Bound states of a network with ten attractive vertices and two leads

The wires are AB, BC, BD, BE, CD, CH, DF, EG, EH, FI, GJ, HJ, IL, JK, KL, LM, MN of length 1. Half-infinite leads start at C and G. A continuous ψ has the energy ∫ψ′² + Σαψ(vertex)², with α = −1 at C, D, F, G, H, I, K, L, M and N; α = 0 at A, B, E and J. Count the levels λ = −κ² below the continuum, and bound them.

Bounds on λ and κ are rounded outwards (lower ones down, upper ones up), and for the supersolution κ coth κℓ is rounded down and κ/sinh κℓ up. Percentages and factors come from the printed bounds, and are rounded up.

For given vertex values, named after the vertices, the least energy is approached with ψ linear on the wires and nearly constant on the leads:

A² + 4B² + 2C² + 2D² + 3E² + F² + G² + 2H² + I² + 3J² + K² + 2L² + M² − 2AB − 2BC − 2BD − 2BE − 2CD − 2CH − 2DF − 2EG − 2EH − 2FI − 2GJ − 2HJ − 2IL − 2JK − 2KL − 2LM − 2MN
= (A − B)² + (F − D − I)² + (G − E − J)² + (K − J − L)² + (M − L − N)² − (N + L)² + (L − I − J)² − (I + D + J)² + 3(B − C/3 − D/3 − E/3)² + (5/3)(C − 4D/5 − E/5 − 3H/5)² + (3/5)(D − E − 4H/3 + 5J/3)² + (E − 2H)² − (11/3)(H − J/11)² − (7/11)J².

With four negative squares, there are exactly four negative levels.

Cutting every wire at its midpoint lowers all levels, and forcing ψ = 0 at a vertex's neighbours raises the lowest. Either way, each attractive vertex is left at the centre of a star, whose κ solves one equation.

vertex | cut star | pinned star
C | κ[1 + 3 tanh(κ/2)] = 1, κ ≤ 0.553 | unbound: Σ1/ℓ = 3 ≥ 1
D, H, L | κ[3 tanh(κ/2)] = 1, κ ≤ 0.84 | unbound: Σ1/ℓ = 3 ≥ 1
F, I, K, M | κ[2 tanh(κ/2)] = 1, κ ≤ 1.044 | unbound: Σ1/ℓ = 2 ≥ 1
G | κ[1 + 2 tanh(κ/2)] = 1, κ ≤ 0.624 | unbound: Σ1/ℓ = 2 ≥ 1
N | κ[tanh(κ/2)] = 1, κ ≤ 1.544 | unbound: Σ1/ℓ = 1 ≥ 1

So λ₁ ≥ −2.39. No pinned star binds, though the network does.

For given vertex values, the least energy plus κ²∫ψ² is a quadratic form. Its matrix Q has the diagonal α + κ×(leads) + Σκ coth κℓ and the off-diagonals −κ/sinh κℓ. At κ = 1.17, (κ coth κℓ, κ/sinh κℓ) is (1.419, 0.804) for ℓ = 1. Rounded down and applied to (1, 1, 1, 2, 1, 6, 2, 2, 11, 3, 10, 19, 53, 102), Q gives

A: 1.419×1 − 0.804×1 = 0.615
B: 5.676×1 − 0.804×(1 + 1 + 2 + 1) = 1.656
C: 4.427×1 − 0.804×(1 + 2 + 2) = 0.407
D: 3.257×2 − 0.804×(1 + 1 + 6) = 0.082
E: 4.257×1 − 0.804×(1 + 2 + 2) = 0.237
F: 1.838×6 − 0.804×(2 + 11) = 0.576
G: 3.008×2 − 0.804×(1 + 3) = 2.8
H: 3.257×2 − 0.804×(1 + 1 + 3) = 2.494
I: 1.838×11 − 0.804×(6 + 19) = 0.118
J: 4.257×3 − 0.804×(2 + 2 + 10) = 1.515
K: 1.838×10 − 0.804×(3 + 19) = 0.692
L: 3.257×19 − 0.804×(11 + 10 + 53) = 2.387
M: 1.838×53 − 0.804×(19 + 102) = 0.13
N: 0.419×102 − 0.804×53 = 0.126

Such a positive vector with no negative row (a supersolution) makes Q positive semidefinite, so λ₁ ≥ −1.3689. In general Q has one negative pivot for each level below −κ². Take the pivots from A to N.

At κ = 1.165 they are 1.42, 5.21, 4.29, 2.92, 4.11, 1.61, 2.84, 2.90, 1.43, 3.77, 1.66, 2.40, 1.56, 0.0013, and at 1.164 the negative one is N's −0.00017, so −1.3573 ≤ λ₁ ≤ −1.3548.
At κ = 0.756 they are 1.18, 4.03, 3.10, 1.94, 3.29, 0.935, 1.87, 1.83, 0.459, 2.47, 1.03, −0.263, 4.52, 7.4×10⁻⁵, and at 0.755 the negative ones are L's −0.28 and N's −0.011, so −0.5716 ≤ λ₂ ≤ −0.5700.
At κ = 0.357 they are 1.04, 3.25, 2.19, 1.09, 2.59, 0.136, 0.887, −5.33, 1.78, 0.950, 0.075, −0.013, 75.6, 0.029, and at 0.356 the negative ones are H's −5.5, L's −0.13 and N's −0.075, so −0.12745 ≤ λ₃ ≤ −0.12673.
At κ = 0.138 they are 1.01, 3.04, 1.83, 0.734, 2.20, −0.607, 0.897, 3.51, 0.479, −1.58, 1.64, −0.0036, 275, 0.0027, and at 0.137 the negative ones are F's −0.61, J's −1.6, L's −0.0067 and N's −0.00043, so −0.01905 ≤ λ₄ ≤ −0.01876.

Against those upper bounds, κ² of the deepest cut stars overstates the binding energies by at most 76%, 92%, a factor of 8.7 and a factor of 59, and the supersolution, with κ set just above the numerical ground state's, overstates the first by at most 1.1%.

With R the inverse of the zero-energy form's matrix, changing one α by −1/Rᵥᵥ makes that form singular, and a level passes through zero.

vertex | α | Rᵥᵥ | the count becomes
A | 0 | −2/7 | 3 for α ≥ 7/2
B | 0 | −9/7 | 3 for α ≥ 7/9 ≈ 0.778
C | −1 | −18/7 | 3 for α ≥ −11/18 ≈ −0.611
D | −1 | −23/7 | 3 for α ≥ −16/23 ≈ −0.696
E | 0 | −1/7 | 3 for α ≥ 7
F | −1 | −11/7 | 3 for α ≥ −4/11 ≈ −0.364
G | −1 | −9/7 | 3 for α ≥ −2/9 ≈ −0.222
H | −1 | −2/7 | 3 for α ≥ 5/2
I | −1 | −11/7 | 3 for α ≥ −4/11 ≈ −0.364
J | 0 | −11/7 | 3 for α ≥ 7/11 ≈ 0.636
K | −1 | −57/7 | 3 for α ≥ −50/57 ≈ −0.877
L | −1 | −23/7 | 3 for α ≥ −16/23 ≈ −0.696
M | −1 | 0 | 4 for every α
N | −1 | −30/7 | 3 for α ≥ −23/30 ≈ −0.767